The Neumann gap of a polyomino of 21 squares

· · · · A B ·
C D E F G H ·
· I · J K L M
N O · · P Q ·
R · · · · S T
· · · · · U ·

With ∂ψ/∂n = 0 on the boundary of these 21 unit squares, the continuum −∇² has λ₁ = 0. Bound λ₂. Does the Payne–Weinberger bound for convex regions survive?

Bounds are rounded outwards (lower ones down, upper ones up). Widths and ratios come from the printed bounds.

Let m be the mean of ψ on a square. Over adjacent pairs, Σ(m − m′)² ≤ ∫|∇ψ|², and the variance within the squares is at most ∫|∇ψ|²/π². Adding the variances between and within them gives 1/λ₂ ≤ 1/a + 1/π², where a is the gap of the squares' graph Laplacian.

Dropping BH, FJ, HL and PQ leaves a tree. Join every pair of squares by its path. By Cauchy–Schwarz, 21/a is at most the largest total length of the paths through one link.

link | smaller side | sizes | each side's summed distances to it | total length
FG | CDEFINOR | 8, 13 | 24, 31 | 8×13 + 13×24 + 8×31 = 664
GK | JKLMPQSTU | 9, 12 | 18, 36 | 9×12 + 12×18 + 9×36 = 648
EF | CDEINOR | 7, 14 | 17, 44 | 7×14 + 14×17 + 7×44 = 644
DE | CDINOR | 6, 15 | 11, 58 | 6×15 + 15×11 + 6×58 = 603
KL | LMQSTU | 6, 15 | 10, 50 | 6×15 + 15×10 + 6×50 = 540
DI | INOR | 4, 17 | 6, 74 | 4×17 + 17×6 + 4×74 = 466
LQ | QSTU | 4, 17 | 5, 66 | 4×17 + 17×5 + 4×66 = 417
IO | NOR | 3, 18 | 3, 91 | 3×18 + 18×3 + 3×91 = 381
QS | STU | 3, 18 | 2, 83 | 3×18 + 18×2 + 3×83 = 339
NO | NR | 2, 19 | 1, 109 | 2×19 + 19×1 + 2×109 = 275
AG | AB | 2, 19 | 1, 60 | 2×19 + 19×1 + 2×60 = 177
NR | R | 1, 20 | 0, 128 | 20 + 128 = 148
ST | T | 1, 20 | 0, 102 | 20 + 102 = 122
SU | U | 1, 20 | 0, 102 | 20 + 102 = 122
CD | C | 1, 20 | 0, 83 | 20 + 83 = 103
AB | B | 1, 20 | 0, 79 | 20 + 79 = 99
LM | M | 1, 20 | 0, 74 | 20 + 74 = 94
JK | J | 1, 20 | 0, 65 | 20 + 65 = 85
KP | P | 1, 20 | 0, 65 | 20 + 65 = 85
GH | H | 1, 20 | 0, 62 | 20 + 62 = 82

So a ≥ 21/664 and λ₂ ≥ 0.0315. The full Laplacian has the diagonal (2, 2, 1, 3, 2, 3, 4, 3, 2, 2, 4, 4, 1, 2, 2, 2, 3, 1, 3, 1, 1). With 0.0592 taken off it, the pivots are 1.94, 1.43, 0.941, 1.88, 1.41, 2.23, 2.79, 1.58, 1.13, 1.35, 2.28, 2.36, 0.518, 1.94, 0.449, 1.09, −0.170, 1.62, 2.13, 0.471, 0.00053. Only Q's is negative, so a > 0.0592 and λ₂ ≥ 0.0588. From above, try a bilinear ψ with these corner values:

  ·   ·   ·   ·  −7  −7  −7   ·
 15  14   9   2  −5  −7  −8   ·
 15  15  12   0  −5  −8  −9 −10
 23  20  19  −4  −7  −9 −10 −10
 23  23  21   ·  −9 −11 −12 −13
 24  24   ·   ·   · −13 −13 −13
  ·   ·   ·   ·   · −14 −14   ·

Summed from A to U, ∫|∇ψ|² = (16 + 4 + 4 + 124 + 568 + 226 + 40 + 12 + 244 + 154 + 52 + 12 + 4 + 36 + 52 + 48 + 30 + 6 + 16 + 4 + 6)/6 = 829/3, ∫ψ² = (1528 + 1894 + 7834 + 5686 + 1468 + 256 + 1426 + 2310 + 9922 + 652 + 1918 + 2922 + 3424 + 17838 + 15526 + 2940 + 3984 + 19884 + 5410 + 5854 + 6564)/36 = 29810/9 and ∫ψ = −2. Without its mean, ψ gives λ₂ ≤ 0.0835. On triangles of diameter h, Crouzeix–Raviart elements with Liu's correction, and conforming linear ones, give these lower and upper bounds:

h | edges | lower | upper | width/upper | time
1 | 144 | 0.0657 | 0.0840 | 22% | 8 ms
1/2 | 540 | 0.0700 | 0.0774 | 9.6% | 20 ms
1/4 | 2088 | 0.0720 | 0.0750 | 4.0% | 40 ms
1/8 | 8208 | 0.0728 | 0.0741 | 1.8% | 0.3 s (also bounding λ₃ to λ₆)

The farthest corners are 7 apart across and 4 in height. For a convex region, Payne and Weinberger would give λ₂ ≥ π²/65 ≥ 0.1518. Here that is false: it is 2.05 times the upper bound 0.0741, and the bilinear trial state already refutes it.